Seven quantum particles joined as a network of 15 bonds: bounds from springs

Seven distinguishable particles of mass 1 move in the one-dimensional continuum at zero total momentum. They are bonded along 12, 13, 14, 16, 17, 23, 24, 27, 34, 37, 45, 47, 56, 57, 67, and H = Σpᵢ²/2mᵢ + Σ_bonds v(r), with ħ = 1. Bound the ground-state energy E for v = ln r and v = r.

Bounds are rounded outwards (lower ones down, upper ones up), and the constants in their formulas in the safe direction. Percentages come from the printed numbers.

If the kinetic energy is at least Σap², with each p conjugate to its bond, then E is at least the sum of the lowest levels e(a) of ap² + v. The naive split divides each particle's 1/2m equally among its bonds. Any springs kr²/2 on the bonds give a split that wastes nothing: if their ground state has ⟨r²⟩ = (1/2)D on a bond, then a = kD²/2 and p = Σₗ⟨rₗ·r⟩pₗ/⟨r²⟩ (optimized Hall–Post). In the tables D, a and e are rounded down in turn, and sums count each bond of a row. For k = 1 the normal modes' z = ω² solve (z − 5)(z − 7)(z² − 8z + 13)(z² − 10z + 23) = 0, and are 2.27, 3.59, 5, 5.73, 6.41, 7, so Σω = ΣD ≈ 13.21.
bonds | naive a | D | a
12, 13, 24, 34 | 1/10 + 1/8 = 9/40 | 0.864969 | 0.374085
14 | 1/10 + 1/10 = 1/5 | 0.828719 | 0.343387
16, 45 | 1/10 + 1/6 = 4/15 | 0.955211 | 0.456214
17, 47 | 1/10 + 1/12 = 11/60 | 0.792865 | 0.314317
23 | 1/8 + 1/8 = 1/4 | 0.894427 | 0.399999
27, 37 | 1/8 + 1/12 = 5/24 | 0.844849 | 0.356884
56 | 1/6 + 1/6 = 1/3 | 1.017153 | 0.517300
57, 67 | 1/6 + 1/12 = 1/4 | 0.911087 | 0.415039

For v = ln r, scaling gives e(a) ≥ −0.529838 + (ln a)/2. The best springs obey k ∝ 1/D, solved by iteration (0.06 s) and rounded.
bond | naive e | e at k = 1 | tuned k | D | a | e
12 (×4) | −1.2757 | −1.02148 | 0.91 | 0.90621 | 0.37365 | −1.02206
14 | −1.3346 | −1.06429 | 0.95 | 0.86360 | 0.35425 | −1.04872
16 (×2) | −1.1908 | −0.92224 | 0.78 | 1.05821 | 0.43672 | −0.94407
17 (×2) | −1.3781 | −1.10852 | 1 | 0.82307 | 0.33872 | −1.07113
23 | −1.2230 | −0.98799 | 0.87 | 0.94385 | 0.38752 | −1.00384
27 (×2) | −1.3142 | −1.04502 | 0.93 | 0.88161 | 0.36141 | −1.03871
56 | −1.0792 | −0.85941 | 0.7 | 1.17263 | 0.48127 | −0.89551
57 (×2) | −1.2230 | −0.96953 | 0.82 | 1.00816 | 0.41671 | −0.96753
Summing over bonds gives E ≥ −18.9518 (naive), −15.08823 (k = 1) and −15.07919 (tuned k). Parabolas α + 5.9 kr²/2 that touch v lie above it, so envelope theory gives Σα + (1/2)Σω ≤ −19.8304 + 6.1757 × √5.9, and E ≤ −4.8296. A Gaussian with variances sD has ⟨H⟩ ≤ 1.5440/s + 7.5 ln s − 10.003, so E ≤ −14.3569 at s = 0.206. Write it as exp(−ρ²/4s). Any function of this hyperradius ρ sees at most −1.0294∇² + 15 ln ρ − 22.122 in 6 dimensions, the operator that reproduces those terms, so E ≤ −14.5494.
Thus −15.07919 ≤ E ≤ −14.5494. Relative to ⟨T⟩ = 7.5, the three splits fall short by 59%, 7.2% and 7.1%, and the envelope misses by 130%. Tuning the springs closes 2% of the gap left at k = 1.

For v = r, scaling gives e(a) ≥ 1.01879 a^(1/3). The best springs obey k ∝ 1/√D, solved by iteration (0.06 s) and rounded.
bond | naive e | e at k = 1 | tuned k | D | a | e
12 (×4) | 0.619 | 0.734076 | 0.95 | 0.885222 | 0.372218 | 0.732853
14 | 0.595 | 0.713421 | 0.98 | 0.845017 | 0.349886 | 0.717893
16 (×2) | 0.655 | 0.784285 | 0.9 | 0.997978 | 0.448182 | 0.779655
17 (×2) | 0.578 | 0.692692 | 1 | 0.806525 | 0.325241 | 0.700626
23 | 0.641 | 0.750650 | 0.94 | 0.917662 | 0.395788 | 0.748006
27 (×2) | 0.603 | 0.722648 | 0.97 | 0.861537 | 0.359989 | 0.724738
56 | 0.706 | 0.817834 | 0.86 | 1.080541 | 0.502054 | 0.809719
57 (×2) | 0.641 | 0.759942 | 0.92 | 0.950841 | 0.415885 | 0.760458
Summing over bonds gives E ≥ 9.372 (naive), 11.137343 (k = 1) and 11.137984 (tuned k). Parabolas α + 1.83 kr²/2 that touch v lie above it, so envelope theory gives Σα + (1/2)Σω ≤ 4.349 + 6.408 × √1.83, and E ≤ 13.018. A Gaussian with variances sD has ⟨H⟩ ≤ 1.6018/s + 11.395 √s, so E ≤ 11.198 at s = 0.429. Functions of its hyperradius see at most −1.0679∇² + 4.8491 ρ in 6 dimensions, so E ≤ 11.179.
Thus 11.137984 ≤ E ≤ 11.179. Relative to the best upper bound, the three splits fall short by 16%, 0.37% and 0.37%, and the envelope misses by 16%. Tuning the springs closes 2% of the gap left at k = 1.